Orientation of chlorostannane in 100 kV/cm and 30 GW/cm²

Treat chlorostannane (SMILES [Cl][SnH3]) as a rigid symmetric top with B = 3.154 GHz. A static field of 100 kV/cm acts on its dipole of 2.69 D, and a nonresonant laser of 30 GW/cm², polarized along that field, acts on its polarizability anisotropy of 2 Å³ (B3LYP/def2-SVPD). The coupling is 0.5034 GHz per D·kV/cm and 0.3163 GHz per Å³·GW/cm². In units of B, rounded, with constants dropped and nuclear spin ignored,

H = J² − 42.9 cos θ − 6.02 cos²θ,

where θ is the angle between axis and field. The angular momentum J has projection M = 0 on the field and K = 1 on the axis. Bound the lowest energy E in this sector, and its ⟨cos θ⟩. All claims are about this model, not about experiment.

Bounds, including derived ones and the tabulated min U and max U, are rounded outwards (lower ones down, upper ones up). Slacks come from the printed numbers.

Put c = cos θ and write the state's θ dependence as (1 − c²)^(1/2)f(c). Then H takes f to −(1 − c²)f″ + 4cf′ + (2 − 42.9c − 6.02c²)f. Dropping the derivatives gives E ≥ −46.92, from c = 1. The field-free state f = 1 has ⟨c⟩ = 0 and ⟨c²⟩ = 0.2, so E ≤ 0.80.

For f = exp(∫W dc) the local energy is

U = 2 − 42.9c − 6.02c² + 4cW − (1 − c²)(W′ + W²),

and Barta's inequalities put E between its least and greatest values on [−1, 1]. The least is concave in W, so finding a good polynomial W is a convex problem.

W = 4.6 gives U = −19.16 − 24.5c + 15.14c², with minimum −29.072 at c = 0.81.

W = 5.301 − 0.774c gives U ≈ −25.3266 − 13.49005c + 17.61153c² − 8.20595c³ + 0.59908c⁴, with minima −28.8115 at c = 0.72 and −28.8120 at c = 1.

W = 5.59353 − 1.41452c + 0.3577c² gives U ≈ −27.873058 − 5.41696c + 12.1925c² − 12.666173c³ + 5.874529c⁴ − 1.011948c⁵ + 0.127949c⁶, with minima −28.78145 at c = 0.57 and −28.78144 at c = 0.88.

In the table, Ritz's upper bound uses a polynomial f of one degree more than W. Degree 25 gives E ≤ −28.77847861, which is 29.6 below the field-free state's energy. Slack is the distance from min U up to that bound, relative to 29.6. The moments are those of the dual optimum, an uncertified distribution on the lowest points of U.

degree of W | min U | slack | max U | Ritz | ⟨c⟩ | ⟨c²⟩ | time
0 | −29.08 | 1.0% | 21 | −17 | 0.806 | 0.650 | 30 ms
1 | −28.812 | 0.11% | 15 | −24.6 | 0.803 | 0.662 | 50 ms
2 | −28.7815 | 0.010% | 10 | −27.6 | 0.803 | 0.663 | 80 ms
3 | −28.77900 | 0.0018% | 6 | −28.53 | 0.803 | 0.663 | 100 ms
5 | −28.778497 | 6.2×10⁻⁵% | 0 | −28.7750 | 0.803 | 0.663 | 200 ms
7 | −28.7784797 | 3.7×10⁻⁶% | −6 | −28.778465 | 0.803 | 0.663 | 300 ms

The state of degree 25 has ⟨c⟩ = 0.803 and ⟨c²⟩ = 0.663. Altogether −28.7784797 ≤ E ≤ −28.77847861, or about −90.77 GHz for chlorostannane. Barta's lower bound is closer than Ritz's upper one in every row. The constant W = 42.9/4 would make U flat, and the bound exact, if the cos²θ coupling were W² ≈ 115 in place of 6.02.

E is concave in the coupling x = 42.9 of cos θ, with slope −⟨cos θ⟩. Lower bounds on either side (each from its own W), with the Ritz bound at x (rounded up), therefore enclose the slope. W of degree 0 gives E ≥ −21.12 at x = 32.9 and E ≥ −37.22 at 52.9, so (−21.12 + 28.77)/10 ≤ ⟨cos θ⟩ ≤ (−28.77 + 37.22)/10, or 0.765 ≤ ⟨cos θ⟩ ≤ 0.845. W of degree 1 gives E ≥ −26.412 at x = 39.9 and E ≥ −31.23 at 45.9, so (−26.412 + 28.778)/3 ≤ ⟨cos θ⟩ ≤ (−28.778 + 31.23)/3, or 0.788 ≤ ⟨cos θ⟩ ≤ 0.818. W of degree 7 gives E ≥ −28.7543894 at x = 42.87 and E ≥ −28.8025719 at 42.93, so (−28.7543894 + 28.7784786)/0.03 ≤ ⟨cos θ⟩ ≤ (−28.7784786 + 28.8025719)/0.03, or 0.80297 ≤ ⟨cos θ⟩ ≤ 0.80311. The mean dipole of chlorostannane along the field is between 2.15998 and 2.16037 D.

Gaps and ratios use the printed bounds unless stated. Intermediate decimals and uncertified values are each rounded from full precision. The final lower bound is the table's at degree 7.